He₂³⁺ at a bond length of 0.5 in a magnetic field of 25, m = −1: a two-sided bound from Temple's inequality, and the terms that raise the lower bound

An electron moves around two fixed nuclei on the z axis: A, of charge 2, at z = −0.25, and B, of charge 2, at z = 0.25. Its distances are a from A, b from B and ρ from the axis. A magnetic field of strength 25 is parallel to z. In the symmetric gauge, and with spin left out, it adds 25²/8 times the squared distance from the axis, and 25/2 times the angular momentum about it. E is the lowest level with angular momentum −1 about the z axis. In atomic units, without the constant Coulomb energy between A and B,
  H = −∇²/2 + V, with V = −2/a − 2/b − 25/2 + 625ρ²/8.
The task is to bound E from both sides, without a basis set. Proved bounds are rounded outwards at each step, starting from unrounded values. The window and the final percentages come from the printed energies, and a number after “at most” is rounded up.

Use the prolate spheroidal coordinates λ = 2(a + b) and μ = 2(a − b), and let p = λ² − μ², so that λ ≥ 1, −1 ≤ μ ≤ 1 and V = 625(1 − μ²)(λ² − 1)/128 − 25/2 − 16λ/p. The lowest state is unique and has no nodes beyond those that its symmetry forces, so it is χ times a function of λ and μ that is even in μ, where χ = x − iy. As ∇²χ = 0, ∇²(χf) = χΔf, where Δf = ∇²f + 2∇χ·∇f/χ. Then
  |∇λ|² = 16(λ² − 1)/p, |∇μ|² = 16(1 − μ²)/p, ∇λ·∇μ = 0, Δλ = 64λ/p, Δμ = −64μ/p.

Let E₁ be the next level among states of this form, or the start of their continuum if there is none. On these states (H − E)(H − E₁) ≥ 0, as no level lies between. For a trial state with mean ⟨H⟩ < E₁ and variance σ² = ⟨H²⟩ − ⟨H⟩², that gives
  ⟨H⟩ − σ²/(E₁ − ⟨H⟩) ≤ E ≤ ⟨H⟩ (Temple's inequality).
E₁ may be replaced by a proved lower bound that is still above ⟨H⟩, but not by a variational estimate, which is too high. So first bound E₁ from below.

Share the kinetic energy between K = −κ∇²/2 − 2/a − 2/b and L = −η²∇²/2 + 625ρ²/8 − 25/2, with κ + η² = 1.
Take K first. In every state of this symmetry ⟨1/a⟩ = ⟨1/b⟩, so both nuclei may be put at A. Dropping the condition on parity can then only lower each level. The result is hydrogen-like, with levels −8/(κn²), and among all states with this angular momentum about the axis there is one with n = 2 below those with n = 3. So its two lowest levels are at least K₀ = −2/κ and K₁ = −8/(9κ).
Now take L. This is an oscillator with frequencies 12.5η across the axis and 0 along it, whose potential is lowest at −12.5. Motion along the axis is free, so the spectrum is continuous from its lowest point. So its two lowest levels are at least L₀ = 25η − 12.5 and L₁ = 25η − 12.5.
By Weyl's inequality, E₁ is at least K₁ + L₀ and at least K₀ + L₁. Scan η from 0 to 0.95 in steps of 0.05. Some of the results, including the best, are:
  η | K₁ + L₀ | K₀ + L₁
  0 | −13.39 | −14.50
  0.3 | −5.98 | −7.20
  0.6 | 1.11 | −0.63
  0.9 | 5.32 | −0.53
  0.85 | 5.54 | 1.54
The best is η = 0.85, which proves E₁ ≥ 5.54.

So use E₁ ≥ 5.54. Now take ψ = χP exp(−S). For any function g,
  H(χg exp(−S)) = χ(Wg + ∇S·∇g − Δg/2) exp(−S), with W = V + ΔS/2 − |∇S|²/2.
The variance is the mean square of Hψ/ψ − ⟨H⟩, the deviation of the local energy. Each round shows how much of it lies in a few regions, but chooses its term by scanning a fixed list of 15 terms for P and 4 for S. A constant in a denominator is tried at two values, and the better is used. Terms are ranked by the lower bound that they give, or by ⟨H⟩ if they give none. The best term, one of the next four, the one with the lowest ⟨H⟩ and a few drawn at random are shortlisted and optimized more thoroughly, and the best of them is kept. A large variational calculation, which is no part of the proof, is done first to set the regions and the constants, to measure gains and to judge when to stop.
The tables below are only computed. Those of the shortlists use unrounded values, and leave out near-ties with the best. For each state that is kept, P is optimized again after S is rounded, and ⟨H⟩ and σ² are enclosed by quadrature with rigorous error bounds.

Start with S = 1.7λ and P = 1. The local energy is
  W = −23.12(λ² − 1)/p + 4.8828125(1 − μ²)(λ² − 1) − 12.5 + 38.4λ/p,
so its mean and variance follow from those of its terms, which are shown rounded:
  term | mean | covariances with the terms so far
  (λ² − 1)/p | 0.7088 | 0.03235
  (1 − μ²)(λ² − 1) | 2.562 | 0.2601, 5.656
  λ/p | 0.6025 | −0.02869, −0.3672, 0.04476
Then ⟨H⟩ ≈ 6.758 and σ² ≤ 72.7. As ⟨H⟩ is above 5.54, this gives no lower bound yet.

Round 1. Of four regions, which may overlap, those with the most variance are:
  region | probability | share of σ² | mean deviation there
  min(a, b) < 0.25 | 16% | 31% | 7
  λ < 1.37 | 15% | 33% | 10
  λ > 3.1 | 5% | 36% | 16
With S = αλ, some shortlisted terms for P have these values of ∇S·∇g − Δg/2:
  g = λ: (16α(λ² − 1) − 32λ)/p
With all the parameters optimized again for each shortlisted term:
  term | its coefficient | ⟨H⟩ | σ² | lower bound
  λ in P | −1.7 | 6.000 | 25.8 | none
  (1 − μ²)(λ² − 1) in S | 0.32 | 4.880 | 1.30 | 2.92
  1/(5 + λ + μ) + 1/(5 + λ − μ) in P | −2.8 | 6.080 | 27.1 | none
  μ⁴ in S | −0.36 | 6.637 | 100 | none
Keep (1 − μ²)(λ² − 1) in S. Rounded, S = 0.53λ + 0.315(1 − μ²)(λ² − 1) and P = 1.
Then ⟨H⟩ ≈ 4.8796 and σ² ≤ 1.30. Temple's correction is at most 1.30/0.660 ≤ 1.97, which proves 2.90 ≤ E ≤ 4.880.

Round 2. Of four regions, which may overlap, those with the most variance are:
  region | probability | share of σ² | mean deviation there
  min(a, b) < 0.25 | 11% | 12% | 0.8
  λ < 1.37 | 8% | 15% | 1.4
  λ > 3.1 | 15% | 50% | 1.7
With S = αλ + β(1 − μ²)(λ² − 1), some shortlisted terms for P have these values of ∇S·∇g − Δg/2:
  g = λ²: (16(1 − 5λ²) + 32α(λ³ − λ) − 64β(λ² − λ⁴ − λ²μ² + λ⁴μ²))/p
  g = (1 − μ²)(λ² − 1): (64(μ² − λ²) − 32α(λ − λ³ − λμ² + λ³μ²) − 64β(λ² − μ² − λ⁴ + μ⁴ + λ⁴μ² − λ²μ⁴))/p
  g = λ: (16α(λ² − 1) − 32λ + 32βλ(1 − μ²)(λ² − 1))/p
  g = μ²/λ: (16(7μ² − 1)/λ − 16μ²(λ² − 1)/λ³ + 96β(λ² − 1)(μ⁴ − μ²)/λ − 16αμ²(λ² − 1)/λ²)/p
With all the parameters optimized again for each shortlisted term:
  term | its coefficient | ⟨H⟩ | σ² | lower bound
  λ² in P | 0.67 | 4.7770 | 0.127 | 4.611
  1/(5 + λ + μ) + 1/(5 + λ − μ) in P | −2.1 | 4.7835 | 0.397 | 4.258
  (1 − μ²)(λ² − 1) in P | 0.13 | 4.8203 | 0.746 | 3.783
  μ⁴ in S | 0.031 | 4.8715 | 1.25 | 3.01
  λ in P | 1.2 | 4.7795 | 0.236 | 4.469
  μ²/λ in P | −0.040 | 4.8684 | 1.25 | 3.00
Keep λ² in P. Rounded, S = 1.34λ + 0.284(1 − μ²)(λ² − 1) and P = 1 + 0.67λ².
Then ⟨H⟩ ≈ 4.7770 and σ² ≤ 0.127. Temple's correction is at most 0.127/0.763 ≤ 0.167, which proves 4.609 ≤ E ≤ 4.777.

Round 3. Of four regions, which may overlap, those with the most variance are:
  region | probability | share of σ² | mean deviation there
  min(a, b) < 0.25 | 12% | 20% | within ±0.005
  λ < 1.37 | 8% | 12% | −0.04
  λ > 3.1 | 8% | 33% | −0.23
With S = αλ + β(1 − μ²)(λ² − 1), some shortlisted terms for P have these values of ∇S·∇g − Δg/2:
  g = λ(1 − μ²)(λ² − 1): (64(λ − 2λ³ + λ³μ²) + 16α(1 − 4λ² − μ² + 3λ⁴ + 4λ²μ² − 3λ⁴μ²) + 32β(λ − 4λ³ + 3λ⁵ + 4λ³μ² − λμ⁴ − 4λ⁵μ² + λ⁵μ⁴))/p
  g = λμ⁴: (96λ(2μ⁴ − μ²) + 96βλ(λ² − 1)(μ⁶ − μ⁴) + 16αμ⁴(λ² − 1))/p
With all the parameters optimized again for each shortlisted term:
  term | its coefficient | ⟨H⟩ | σ² | lower bound
  λμ² in S | 0.023 | 4.7759 | 0.0958 | 4.650
  λ(1 − μ²)(λ² − 1) in P | 0.037 | 4.7762 | 0.107 | 4.637
  μ²/λ in P | −0.017 | 4.7769 | 0.124 | 4.615
  λμ⁴ in P | −0.030 | 4.7764 | 0.105 | 4.639
  (1 − μ²)(λ² − 1) in P | 0.078 | 4.7741 | 0.0668 | 4.687
  μ² in S | 0.021 | 4.7763 | 0.107 | 4.636
Keep (1 − μ²)(λ² − 1) in P. Rounded, S = 1.3λ + 0.295(1 − μ²)(λ² − 1) and P = 1 + 0.54λ² + 0.07(1 − μ²)(λ² − 1).
Then ⟨H⟩ ≈ 4.77438 and σ² ≤ 0.0687. Temple's correction is at most 0.0687/0.765 ≤ 0.0899, which proves 4.6844 ≤ E ≤ 4.7744.

Round 4. Of four regions, which may overlap, those with the most variance are:
  region | probability | share of σ² | mean deviation there
  min(a, b) < 0.25 | 12% | 42% | −0.07
  λ < 1.37 | 8% | 35% | 0.11
  λ > 3.1 | 8% | 29% | −0.26
With S = αλ + β(1 − μ²)(λ² − 1), some shortlisted terms for P have these values of ∇S·∇g − Δg/2:
  g = 1/λ: (16/λ³ + 16α/λ² + 16/λ + 32β/λ − 16α − 32βλ − 32βμ²/λ + 32βλμ²)/p
  g = 1/(1 + λ): (−16α(λ² − 1)/(1 + λ)² + 32λ/(1 + λ)² − 32βλ(1 − μ²)(λ² − 1)/(1 + λ)² − 16(λ² − 1)/(1 + λ)³)/p
With all the parameters optimized again for each shortlisted term:
  term | its coefficient | ⟨H⟩ | σ² | lower bound
  μ² in S | no gain (meaning under about 1% of what is left to gain)
  μ⁴ in S | 0.0075 | 4.7742 | 0.0640 | 4.691
  1/λ in P | −0.14 | 4.7728 | 0.0247 | 4.741
  1/(1 + λ) in P | −0.52 | 4.7728 | 0.0262 | 4.739
  λ in P | 0.37 | 4.7728 | 0.0287 | 4.735
Keep 1/λ in P. Rounded, S = 1.23λ + 0.302(1 − μ²)(λ² − 1) and P = 1 + 0.35λ² + 0.07(1 − μ²)(λ² − 1) − 0.14/λ.
Then ⟨H⟩ ≈ 4.77286 and σ² ≤ 0.0251. Temple's correction is at most 0.0251/0.767 ≤ 0.0328, which proves 4.7400 ≤ E ≤ 4.7729.

Round 5. Of four regions, which may overlap, those with the most variance are:
  region | probability | share of σ² | mean deviation there
  min(a, b) < 0.25 | 12% | 14% | −0.07
  λ < 1.37 | 8% | 8% | 0.04
  λ > 3.1 | 9% | 45% | 0.01
With S = αλ + β(1 − μ²)(λ² − 1), some shortlisted terms for P have these values of ∇S·∇g − Δg/2:
  g = μ²: (16(5μ² − 1) + 64β(λ² − 1)(μ⁴ − μ²))/p
With all the parameters optimized again for each shortlisted term:
  term | its coefficient | ⟨H⟩ | σ² | lower bound
  μ² in S | no gain
  λ(1 − μ²)(λ² − 1) in P | 0.033 | 4.77274 | 0.0167 | 4.7509
  μ² in P | no gain
  λμ⁴ in P | −0.0049 | 4.77288 | 0.0238 | 4.7418
  λ in P | no gain
Keep λ(1 − μ²)(λ² − 1) in P. Rounded, S = 1.22λ + 0.317(1 − μ²)(λ² − 1) and P = 1 + 0.31λ² + 0.032(1 − μ²)(λ² − 1) − 0.19/λ + 0.033λ(1 − μ²)(λ² − 1).
Then ⟨H⟩ ≈ 4.77272 and σ² ≤ 0.0169. Temple's correction is at most 0.0169/0.767 ≤ 0.0221, which proves 4.7506 ≤ E ≤ 4.7728.
Only five rounds were planned, so stop here.

The window is 0.022 wide, at most 0.29% of the binding energy below the continuum for this symmetry at 12.5. The large variational calculation gives E ≈ 4.7721 and E₁ ≤ 10.4 (computed). So 97% of the window lies below E, and a better bound on E₁ could cut Temple's correction by at most 87%.